Casimir bounds for spins 5/2 on a rectified pentagonal prism

All 15 sites have spin s = 5/2. H = Σ J Sᵢ·Sⱼ over 30 bonds:
J = 1 on the path 1–2–…–15, 1–3, 1–7, 1–15, 2–5, 2–6, 3–12, 4–10, 4–12, 5–10, 6–8, 7–15, 8–14, 9–11, 9–14, 11–13, 13–15
Bound E₀, the lowest of its 4.7×10¹¹ energies, by splitting H into solvable pieces.

Bounds are rounded outwards (lower ones down, upper ones up). Gaps, the slack and its shares come from the printed numbers.

If H is a sum of pieces, E₀ is at least the sum of their lowest eigenvalues. S(A) sums the spins on the sites A, so S(A)² = Σ s(s+1) + 2Σ Sᵢ·Sⱼ. Two such spins of sizes a and b, coupled to c (written a ⊗ b → c), have S(A)·S(B) = [c(c+1) − a(a+1) − b(b+1)]/2. Images are under the 20 symmetries generated by (2 7)(3 15)(4 14)(5 8)(9 10)(12 13), (1 3)(4 7)(5 6)(8 10)(11 14)(12 15) and (1 5)(3 6)(4 7)(8 12)(9 13)(10 15)(11 14).

Minimizing each bond, E₀ ≥ −30×(5/2)×(5/2 + 1) = −262.5. That would need S₁·S(2,3,7,15) = −4×8.75 = −35, below its minimum −27.5.

A star is a site with some of its neighbours. A linear program shares the couplings among stars:
  0.5 S₁·S(2,3,7,15) ≥ −0.5×(5/2)×(10 + 1) = −13.75 [10 images]
  0.5 S₂·S(1,3,5,6) ≥ −0.5×(5/2)×(10 + 1) = −13.75 [5 images]
Pairs in several pieces get their full J: 2×0.5 = 1 on 1–2, 1–3 (and pairs equivalent by symmetry). So E₀ ≥ −10×13.75 − 5×13.75 = −206.25. No weights do better: ⟨Sᵢ·Sⱼ⟩ = −6.875 on 1–2, 1–3 (and images) obeys all such inequalities at this energy. But it makes S(1,2,3)² = 26.25 + 2×(−3×6.875) = −15, below its minimum 0.75.

Adding triangles:
  0.5 S(1,2,3)² ≥ 0.5×(1/2)×(3/2) = 0.375 [10 images]
Subtract the squares' s(s+1) terms, 15×8.75 = 131.25. So E₀ ≥ 10×0.375 − 131.25 = −127.5. Bicliques such as S(1,6)·S(2,7) gain nothing.

S(A)², S(B)² and S(A)·S(B) commute, so mixed pieces are solvable too, bonded or not:
  −(12/125) S(1,2,3)·S(4,5,10) + (43/1000) S(1,2,3)² + (43/1000) S(4,5,10)² is least at 1/2 ⊗ 1/2 → 1: −(12/125)×(1/4) + (43/1000)×(3/4) + (43/1000)×(3/4) = 81/2000 [10 images]
  (3/125) S(1,2,3)·S(9,11,12) + (13/500) S(1,2,3)² + (1/200) S(9,11,12)² is least at 1/2 ⊗ 1/2 → 0: (3/125)×(−3/4) + (13/500)×(3/4) + (1/200)×(3/4) = 21/4000 [20 images]
  −(6/125) S(1,2,3)·S(11,12,13) + (11/500) S(1,2,3)² + (11/500) S(11,12,13)² is least at 1/2 ⊗ 1/2 → 1: −(6/125)×(1/4) + (11/500)×(3/4) + (11/500)×(3/4) = 21/1000 [10 images]
  (29/125) S₁·S(2,3,7,15) + (6/125) S(2,3,7,15)² is least at 5/2 ⊗ 6 → 7/2: (29/125)×(−35/2) + (6/125)×42 = −511/250 [10 images]
  (48/125) S₂·S(1,3,5,6) + (43/500) S(1,3,5,6)² is least at 5/2 ⊗ 5 → 5/2: (48/125)×(−15) + (43/500)×30 = −159/50 [5 images]
  −(19/125) S₁·S₆ ≥ −(19/125)×(5/2)×(5/2) = −19/20; likewise S₃·S₅, S₈·S₁₅, S₉·S₁₃ and S₁₀·S₁₂
Pairs in several pieces get their full J: 48/125 + 29/125 + 12/125 + 2×43/500 + 2×13/250 + 2×11/250 + 2×1/100 − 12/125 = 1 on 1–2; 2×29/125 + 43/250 + 2×43/500 + 2×13/250 + 2×11/250 + 2×3/125 − 6/125 = 1 on 1–3; 12/125 + 2×3/125 − 6/125 − 12/125 = 0 on 1–4; 43/250 + 2×1/100 − 2×12/125 = 0 on 1–5; 2×43/250 − 2×12/125 − 19/125 = 0 on 1–6; 4×3/125 − 12/125 = 0 on 1–9; 4×3/125 − 2×6/125 = 0 on 1–11, 2–11; 12/125 + 2×3/125 − 3×6/125 = 0 on 1–12; 2×12/125 − 2×12/125 = 0 on 2–4 (and pairs equivalent by symmetry). Subtract the squares' s(s+1) terms, (47/5)×(35/4) = 329/4. So E₀ ≥ 10×81/2000 + 20×21/4000 + 10×21/1000 − 10×511/250 − 5×159/50 − 5×19/20 − 329/4 = −6131/50.

Any state's mean energy bounds E₀ from above. A collinear state with 2, 4, 7, 9, 13 down frustrates 1–3, 1–15, 3–12, 5–6, 5–10, 6–8, 8–14, 10–11, 11–12, 14–15 and gives −20×6.25 + 10×6.25 = −62.5. In a coupled state Sᵢ acts as gᵢS(A) (projection theorem), with g = 1 at first. Joining A to B adds the energy K times the product S(A)·S(B), where K = Σ J gᵢgⱼ over the bonds between them:
  Align S(1,6,9,13) to 10: g = 1/4.
  Align S(2,10,12) to 15/2: g = 1/3.
  Align S(3,5,11) to 15/2: g = 1/3.
  Align S(7,14) to 5: g = 1/2.
  Align S(8,15) to 5: g = 1/2.
  S(7,14) with S(8,15), 5 ⊗ 5 → 5: product (30 − 30 − 30)/2 = −15, K = 4×1×(1/2)×(1/2) = 1, energy −15; g scales by 1/2 and 1/2.
  S(1,6,9,13) with S(7,8,14,15), 10 ⊗ 5 → 5: product (30 − 110 − 30)/2 = −55, K = 8×1×(1/4)×(1/4) = 0.5, energy −27.5; g scales by (110 − 55)/30 = 11/6 and −5/6.
  S(2,10,12) with S(3,5,11), 15/2 ⊗ 15/2 → 7: product (56 − 63.75 − 63.75)/2 = −35.75, K = 6×1×(1/3)×(1/3) = 2/3, energy −143/6; g scales by 1/2 and 1/2.
  S(1,6,7,8,9,13,14,15) with S₄, 5 ⊗ 5/2 → 15/2: product (63.75 − 30 − 8.75)/2 = 12.5, K = 0, energy 0; g scales by (30 + 12.5)/63.75 = 2/3 and 1/3.
  S(1,4,6,7,8,9,13,14,15) with S(2,3,5,10,11,12), 15/2 ⊗ 7 → 1/2: product (0.75 − 63.75 − 56)/2 = −59.5, K = 8×1×(1/6)×(11/36) + 4×1×(1/6)×(1/3) = 17/27, energy −2023/54.
So E₀ ≤ −15 − 27.5 − 143/6 − 2023/54 = −5605/54, with S = 1/2.

method | certified E₀ | relative gap to −109.93
30 bonds | ≥ −262.50 | 139%
+ 165 stars | ≥ −206.25 | 88%
+ 10 triangles | ≥ −127.50 | 16%
+ 5 bicliques | ≥ −127.50 | 16%
60 pieces as above | ≥ −122.62 | 12%
best mixed pieces found on pairs, ≤ 6 connected sites, stars or bicliques (0.1 s) | ≥ −122.57 | 11%
SDP, ⟨O†O⟩ ≥ 0 for O linear in the spins (10 moments, <0.1 s) | ≥ −131.26 | 19%
SDP, O quadratic (339 moments, 0.6 s) | ≥ −114.54 | 4.2%
collinear | ≤ −62.50 | 43%
coupled | ≤ −103.79 | 5.6%
matrix-product state (80 multiplets kept, S = 1/2, 8 s) | ≤ −109.93 | 0

Uncertified ⟨Sᵢ·Sⱼ⟩, averaged over images, in the matrix-product state (coupled state in brackets): −3.78 (−3.50) on 1–2, −3.43 (−3.38) on 1–3. The last split's slack, −109.93 + 122.62 = 12.69, divides among its pieces by how far their means in that state (from unrounded correlations) exceed their minima:
piece | mean | minimum | share with images
−0.096 S(1,2,3)·S(4,5,10) + 0.043 S(1,2,3)² + 0.043 S(4,5,10)² | 0.494 | 0.0405 | 36%
0.024 S(1,2,3)·S(9,11,12) + 0.026 S(1,2,3)² + 0.005 S(9,11,12)² | 0.12 | 21/4000 | 18%
0.232 S₁·S(2,3,7,15) + 0.048 S(2,3,7,15)² | −1.84 | −2.044 | 16%
−0.048 S(1,2,3)·S(11,12,13) + 0.022 S(1,2,3)² + 0.022 S(11,12,13)² | 0.217 | 0.021 | 15%
0.384 S₂·S(1,3,5,6) + 0.086 S(1,3,5,6)² | −2.88 | −3.18 | 12%
−0.152 S₁·S₆ | −0.879 | −0.95 | 3%